Intermediate Hamiltonians for a potential that changes its power

In the continuum in three dimensions, H = −∇² + V(r) (ħ = 1, mass ½), with V(r) = 30(1 + r²)^(3/2). Bound the lowest level E with ℓ = 0 and with ℓ = 1, by splitting off a solvable harmonic Hamiltonian H₀ and projecting the rest on N functions. Errors, in brackets, are relative to the kinetic energy.

Bounds are rounded outwards (lower ones down, upper ones up). Errors come from the printed numbers; those marked "under" are worst cases, rounded up.

Write H = H₀ + W with W > 0. By Cauchy–Schwarz, W ≥ Σ|i⟩(B⁻¹)ᵢⱼ⟨j| for any N functions, where Bᵢⱼ = ⟨i|1/W|j⟩. Bazley takes H₀'s lowest eigenstates, so the levels are bounded below by those of an N×N matrix, but capped at the first level of H₀ that is left out. Ritz's upper bound uses ⟨i|W|j⟩ in place of B⁻¹. Integrals and eigenvalues are enclosed in interval arithmetic, and errors are measured from the middle of a validated node count's interval. The tables give that matrix's lowest eigenvalue (the lower end of its enclosure), the cap, and the resulting bounds.

For ℓ = 0, 50.9303332 < E < 50.9303333, with a kinetic energy near 10.8, and the next level is between 80.59958 and 80.59959, with a kinetic energy near 26.8. The base potential 27 + 36r² leaves W = −27 − 36r² + 30(1 + r²)^(3/2). H₀'s levels begin 45, 69 and 93, and its first two reduced radial functions are r e^(−3r²) and (1 − 4r²)r e^(−3r²). In the first, ⟨1/W⟩ ≈ 0.1918548, whose inverse 5.21228 replaces ⟨W⟩ ≈ 6.33065. For N = 2, with normalized functions, B ≈ [[0.1918548, 0.06554658], [0.06554658, 0.1302264]] and B⁻¹ ≈ [[6.29472, −3.16831], [−3.16831, 9.27363]].
N | matrix's lowest | cap | lower | Ritz | lower, next level
1 | 50.212 | 69 | 50.21 (6.7%) | 51.34 (3.8%) | 69.0 (43%)
2 | 50.92764 | 93 | 50.9276 (0.025%) | 50.9319 (0.015%) | 78.6 (7.5%)
3 | 50.92874 | 117 | 50.9287 (0.015%) | 50.93062 (0.0027%) | 80.500 (0.37%)
4 | 50.930194 | 141 | 50.93019 (0.0013%) | 50.930366 (0.00030%) | 80.5953 (0.016%)
6 | 50.930333235 | 189 | 50.93033323 (under 7×10⁻⁷%) | 50.93033329 (under 9×10⁻⁷%) | 80.59945 (0.00050%)

Lowering the base to 36r² − 9 makes W more nearly constant, but lowers the caps. In its lowest state, ⟨1/W⟩ ≈ 0.02376646, whose inverse 42.0761 replaces ⟨W⟩ ≈ 42.3306. For N = 2, with normalized functions, B ≈ [[0.023766457, 0.0016988387], [0.0016988387, 0.020908381]] and B⁻¹ ≈ [[42.32191, −3.438721], [−3.438721, 48.10711]].
N | matrix's lowest | cap | lower | Ritz | lower, next level
1 | 51.076 | 33 | 33.0 (166%) | 51.34 (3.8%) | 33.0 (178%)
2 | 50.930062 | 57 | 50.93006 (0.0025%) | 50.9319 (0.015%) | 57.0 (88%)
3 | 50.930163 | 81 | 50.93016 (0.0016%) | 50.93062 (0.0027%) | 80.59879 (0.0030%)
4 | 50.9303072 | 105 | 50.930307 (0.00024%) | 50.930366 (0.00030%) | 80.59917 (0.0015%)
6 | 50.9303332698 | 153 | 50.93033326 (under 6×10⁻⁷%) | 50.93033329 (under 9×10⁻⁷%) | 80.599551 (0.00013%)
The cap sets the lower bound on E at N = 1.
The lowered base gives the better lower bound on E at N = 2, 3, 4 and 6.

For ℓ = 1, 65.3466844 < E < 65.3466846, with a kinetic energy near 18.4, and the next level is between 95.91228 and 95.91229, with a kinetic energy near 35.1. With the base 27 + 36r², H₀'s levels begin 57, 81 and 105, and its first two reduced radial functions are r²e^(−3r²) and (1 − 12r²/5)r²e^(−3r²). In the first, ⟨1/W⟩ ≈ 0.13833623, whose inverse 7.22876 replaces ⟨W⟩ ≈ 9.22174. For N = 2, with normalized functions, B ≈ [[0.1383362, 0.05590124], [0.05590124, 0.1072187]] and B⁻¹ ≈ [[9.15829, −4.77491], [−4.77491, 11.8163]].
N | matrix's lowest | cap | lower | Ritz | lower, next level
1 | 64.23 | 81 | 64.2 (6.2%) | 66.23 (4.8%) | 81.0 (42%)
2 | 65.3288 | 105 | 65.328 (0.10%) | 65.358 (0.061%) | 93.6 (6.6%)
3 | 65.3442997 | 129 | 65.3442 (0.014%) | 65.34706 (0.0020%) | 95.65 (0.75%)
4 | 65.3462399 | 153 | 65.34623 (0.0025%) | 65.34679 (0.00057%) | 95.9087 (0.010%)
6 | 65.346684352 | 201 | 65.34668435 (under 2×10⁻⁶%) | 65.34668454 (under 8×10⁻⁷%) | 95.91189 (0.0011%)

Lowering the base to 36r² − 9 makes W more nearly constant, but lowers the caps. In its lowest state, ⟨1/W⟩ ≈ 0.0223794, whose inverse 44.6840 replaces ⟨W⟩ ≈ 45.2217. For N = 2, with normalized functions, B ≈ [[0.0223793609, 0.00224624431], [0.00224624431, 0.0195826547]] and B⁻¹ ≈ [[45.204475, −5.1852160], [−5.1852160, 51.660374]].
N | matrix's lowest | cap | lower | Ritz | lower, next level
1 | 65.684 | 45 | 45.0 (111%) | 66.23 (4.8%) | 45.0 (145%)
2 | 65.345880 | 69 | 65.34588 (0.0044%) | 65.358 (0.061%) | 69.0 (77%)
3 | 65.346442 | 93 | 65.34644 (0.0013%) | 65.34706 (0.0020%) | 93.0 (8.3%)
4 | 65.3466033 | 117 | 65.346603 (0.00044%) | 65.34679 (0.00057%) | 95.91174 (0.0016%)
6 | 65.346684438 | 165 | 65.34668443 (under 1×10⁻⁶%) | 65.34668455 (under 9×10⁻⁷%) | 95.912188 (0.00028%)
The cap sets the lower bound on E at N = 1.
The lowered base gives the better lower bound on E at N = 2, 3, 4 and 6.